Random pinning in a harmonic three-leg ladder: the zero-point energy

Atoms of mass 1 on the infinite three-leg ladder (A sites on the middle leg, B sites on the outer two) have one displacement x each. An A site (1/3 of all) has 2 middle bonds and 2 rung bonds, and a B site has 2 outer bonds and 1 rung bond. A bond costs ½K(x_i − x_j)², with K = 1 (middle), 3 (outer) and 1 (rung), and each B site has a tether ½x². Independently, with probability 3/4, each tether has its stiffness multiplied by 9.
Bound the quantum ground-state energy per atom, e, with ħ = 1.

Bounds and ranges, including those in percent, are rounded outwards (lower ends down, upper ends up). Gaps and other percentages come from the printed bounds.

Let ξ = 1 or 9 be the factor on a tether's stiffness, so that ξ_k = ⟨ξᵏ⟩ = 7, 61, 547, 4921. With D the force-constant matrix in mass-weighted coordinates, e = ½ tr √D per atom. This is 1.220211 to 1.220212 if every ξ = 1, and 1.644683 to 1.644684 if every ξ = 9. It is jointly concave in the ξ's and, as a trace norm, jointly convex in their square roots. By Jensen's inequality, the uniform crystal with ξ = 7 gives e ≤ 1.5551, and that with ξ = 25/4 = ⟨√ξ⟩² gives e ≥ 1.5194. Raising one ξ lowers D^(−1/2), and with it the slope of e in any other, so e is also concave in the probability. Two pure domains thus give e ≥ 1/4 × 1.220211 + 3/4 × 1.644683 ≥ 1.5385.

At most μ₀ = 1 mode per atom can have ω > 0. The moments μ_k = tr Dᵏ per atom are sums over closed walks on the atoms. Staying has the weight 4/m on A and (7 + ξ)/m on B, and stepping along a bond −K/m. Using one tether j times brings a factor ξ_j:
μ₁ = 6 + (2/3)ξ₁ = 32/3
μ₂ = 52 + (28/3)ξ₁ + (2/3)ξ₂ = 158
μ₃ = 532 + 136ξ₁ + 14ξ₂ + (2/3)ξ₃ = 8108/3
μ₄ = 5924 + (5912/3)ξ₁ + (740/3)ξ₂ + 24ξ₁² + (56/3)ξ₃ + (2/3)ξ₄ = 148298/3

Now 2e sums ω over the modes, and μ_k sums ω²ᵏ. By Hölder's inequality, e ≤ ½√(μ₀μ₁) ≤ 1.6330 and e ≥ ½√(μ₁³/μ₂) ≥ 1.3857. Polynomials that are nonnegative for ω ≥ 0 and have no odd power beyond ω, summed over the modes, do better:
(ω − 2)²(ω − 4)²(ω² + 12ω + 44) = ω⁶ − 48ω⁴ + 1200ω² − 3456ω + 2816 ≥ 0, so 6912e ≤ 2816μ₀ + 1200μ₁ − 48μ₂ + μ₃, or e ≤ 1.5531.
ω(ω − 3)²(ω − 4)²(61ω³ + 854ω² + 4309ω + 8232) = 61ω⁸ − 3194ω⁶ + 64621ω⁴ − 762480ω² + 1185408ω ≥ 0, so 2370816e ≥ 762480μ₁ − 64621μ₂ + 3194μ₃ − 61μ₄, or e ≥ 1.4931.

Such polynomials with n double roots need the moments up to μ_2n, and the best roots are Gauss nodes. The moments are exact, from an expansion in the fluctuations of ξ with the listed number of terms.
n | μ_2n/μ_(2n−1) | terms | e ≥ | e ≤ | gap/upper bound | seconds from n − 1 to n
2 | 18.3 | 28 | 1.505 | 1.550 | 2.9% | 0.002
3 | 19.4 | 66 | 1.5311 | 1.5428 | 0.76% | 0.003
4 | 20.0 | 148 | 1.5371 | 1.5414 | 0.28% | 0.004
5 | 20.4 | 320 | 1.53988 | 1.54104 | 0.075% | 0.005
6 | 20.6 | 671 | 1.54061 | 1.54098 | 0.024% | 0.006
8 | 20.9 | 2776 | 1.540916 | 1.540955 | 0.0025% | 0.02
10 | 21.1 | 10834 | 1.540948 | 1.540954 | 0.00039% | 0.07
In all, 1.540948 ≤ e ≤ 1.540954.

The random mixture lies 0.154% to 0.156% above two pure domains. At other probabilities, with n = 15:
probability | μ₁ | μ₂ | e ≥ | e ≤ | excess over domains
0.1 | 7.2 | 74.8 | 1.263970 | 1.263973 | 0.103% to 0.105%
0.25 | 8 | 94 | 1.328969 | 1.328970 | 0.198% to 0.200%
0.5 | 28/3 | 126 | 1.435785 | 1.435786 | 0.232% to 0.234%
0.9 | 172/15 | 177.2 | 1.603352 | 1.603353 | 0.069% to 0.070%